A massless particle in a harmonic trap with a Gaussian plug: local-energy bounds for a nonlocal operator

In the continuum in three dimensions (ħ = c = 1), H = |p| + V(r), where |p| = √(−∇²) and V = r²/2 + e^(−0.5r²). Bound the lowest level E for ℓ = 0, ℓ = 1 and ℓ = 3. Gaps are relative to the kinetic energy.

Bounds are rounded outwards (lower ones down, upper ones up). Gaps come from the printed numbers.

Dividing out r^ℓ turns each sector into the radial problem in D = 3 + 2ℓ dimensions. The kernel of |p| is negative off the diagonal, so Barta's inequality survives: E ≥ inf L, with L = V + (|p|ψ)/ψ, for any positive ψ. Take ψ = z^h Q(z), with z = a²/(a² + r²), h = (D + 1)/2 and a polynomial Q. Since z^h is the Poisson kernel, |p| acts on it by a derivative in a, and further derivatives give |p|z^(h+j) = z^h Tⱼ(z)/a, with T₀ = 2hz − 1 and Tⱼ₊₁ = Tⱼ + [Tⱼ/2 − (1 − z)(hTⱼ + zTⱼ′)]/(h + j). For each number of terms, a is chosen anew and linear programs choose Q, which is rounded to integers, and interval arithmetic proves each infimum. The tables show L at a few radii, the Ritz upper bound from the same functions, and the gap between the two bounds.

For ℓ = 0, D = 3, and the recursion starts with T₀ = −1 + 4z, T₁ = −1/4 − 2z + 6z², T₂ = −1/8 − z/2 − 3z² + 8z³ and T₃ = −5/64 − z/4 − 3z²/4 − 4z³ + 10z⁴.
- a = 2 and Q = 1 give L = V + (−1 + 4z)/2 ≥ 2.17, tightest at r ≈ 1.2. This ψ has ⟨|p|⟩ = 3/4 and ⟨V⟩ ≈ 2.3726.
- a = 1.5 and Q = 5 − 3z give L = V + (−17 + 104z − 72z²)/(6Q) ≥ 2.23, tightest at r ≈ 0 and 1.3.
- a = 4 and Q = 13 − 42z + 35z² give L = V + (−55 + 948z − 2856z² + 2240z³)/(32Q) ≥ 2.323, tightest at r ≈ 1.1.
- a = 2.5 and Q = 21 − 145z + 319z² − 164z³ give L = V + (−189 + 4088z − 27264z² + 51328z³ − 26240z⁴)/(40Q) ≥ 2.386, tightest at r ≈ 1.5.
- a = 2.5 and Q = 1 + 6831z − 48843z² + 125715z³ − 118446z⁴ + 37707z⁵ give L ≥ 2.4124, tightest at r ≈ 0.69 and 1.5.
terms | L(0.25) | L(0.6) | L(1.5) | L(3) | L(6) | lower | upper | gap | lower bound's time
1 | 2.47 | 2.35 | 2.23 | 4.63 | 17.70 | 2.17 | 3.123 | 88% | 6 ms
2 | 2.28 | 2.34 | 2.26 | 4.55 | 17.62 | 2.23 | 2.550 | 30% | 90 ms
3 | 2.430 | 2.380 | 2.367 | 2.394 | 18.29 | 2.323 | 2.6374 | 29% | 0.2 s
4 | 2.400 | 2.425 | 2.386 | 2.571 | 17.89 | 2.386 | 2.4243 | 3.5% | 0.3 s
6 | 2.4215 | 2.4128 | 2.4125 | 2.4304 | 17.43 | 2.4124 | 2.41766 | 0.49% | 0.5 s
With up to eight terms Ritz reaches 2.41736, which leaves a gap of 0.46% of the kinetic energy, itself about 1.08.

For ℓ = 1, D = 5, and the recursion starts with T₀ = −1 + 6z, T₁ = −1/6 − 2z + 8z², T₂ = −1/16 − 3z/8 − 3z² + 10z³ and T₃ = −1/32 − 3z/20 − 3z²/5 − 4z³ + 12z⁴.
- a = 2 and Q = 1 give L = V + (−1 + 6z)/2 ≥ 2.86, tightest at r ≈ 1.4. This ψ has ⟨|p|⟩ = 5/4 and ⟨V⟩ ≈ 2.2979.
- a = 1.5 and Q = 7 − 5z give L = V + (−37 + 312z − 240z²)/(9Q) ≥ 2.9, tightest at r ≈ 1.6.
- a = 3 and Q = 3 − 15z + 20z² give L = V + (−7 + 162z − 720z² + 800z³)/(12Q) ≥ 3.014, tightest at r ≈ 1.6.
- a = 2.5 and Q = 11 − 77z + 169z² − 89z³ give L = V + (−2855 + 81588z − 513408z² + 982080z³ − 512640z⁴)/(1200Q) ≥ 3.062, tightest at r ≈ 1.6.
- a = 2.5 and Q = 1 + 10872z − 78087z² + 199728z³ − 193471z⁴ + 64180z⁵ give L ≥ 3.0987, tightest at r ≈ 0.89 and 1.7.
terms | L(0.3) | L(0.8) | L(1.5) | L(3) | L(8) | lower | upper | gap | lower bound's time
1 | 3.43 | 3.13 | 2.87 | 4.93 | 31.68 | 2.86 | 3.548 | 43% | 6 ms
2 | 3.08 | 3.21 | 2.91 | 4.80 | 31.57 | 2.9 | 3.246 | 22% | 0.1 s
3 | 3.409 | 3.220 | 3.015 | 3.511 | 32.20 | 3.014 | 3.1248 | 6.9% | 0.2 s
4 | 3.095 | 3.140 | 3.067 | 3.282 | 32.15 | 3.062 | 3.1114 | 3.1% | 0.3 s
6 | 3.1487 | 3.0996 | 3.0997 | 3.1410 | 31.81 | 3.0987 | 3.10464 | 0.37% | 0.5 s
With up to eight terms Ritz reaches 3.10429, which leaves a gap of 0.35% of the kinetic energy, itself about 1.60.

For ℓ = 3, D = 9, and the recursion starts with T₀ = −1 + 10z, T₁ = −1/10 − 2z + 12z², T₂ = −1/40 − z/4 − 3z² + 14z³ and T₃ = −1/112 − z/14 − 3z²/7 − 4z³ + 16z⁴.
- a = 2 and Q = 1 give L = V + (−1 + 10z)/2 ≥ 4.07, tightest at r ≈ 1.8. This ψ has ⟨|p|⟩ = 9/4 and ⟨V⟩ ≈ 2.2359.
- a = 3 and Q = 3 − 14z + 17z² give L = V + (−81 + 2150z − 8760z² + 9520z³)/(120Q) ≥ 4.226, tightest at r ≈ 1.8.
- a = 3 and Q = 15 − 72z + 109z² − 46z³ give L = V + (−1416 + 37805z − 163980z² + 239400z³ − 103040z⁴)/(420Q) ≥ 4.251, tightest at r ≈ 1.6.
- With two terms the search removed under 15% of the error, so no bound is listed.
terms | L(0.3) | L(1) | L(2) | L(4) | L(10) | lower | upper | gap | lower bound's time
1 | 5.39 | 4.61 | 4.14 | 8.50 | 49.69 | 4.07 | 4.486 | 17% | 4 ms
3 | 4.878 | 4.501 | 4.241 | 8.096 | 50.18 | 4.226 | 4.3183 | 3.7% | 0.2 s
4 | 4.463 | 4.327 | 4.289 | 8.855 | 50.17 | 4.251 | 4.3073 | 2.3% | 0.3 s
With up to eight terms Ritz reaches 4.2988, which leaves a gap of 1.9% of the kinetic energy, itself about 2.48.

The step from ℓ = 0 to ℓ = 1 is between 0.681 and 0.692.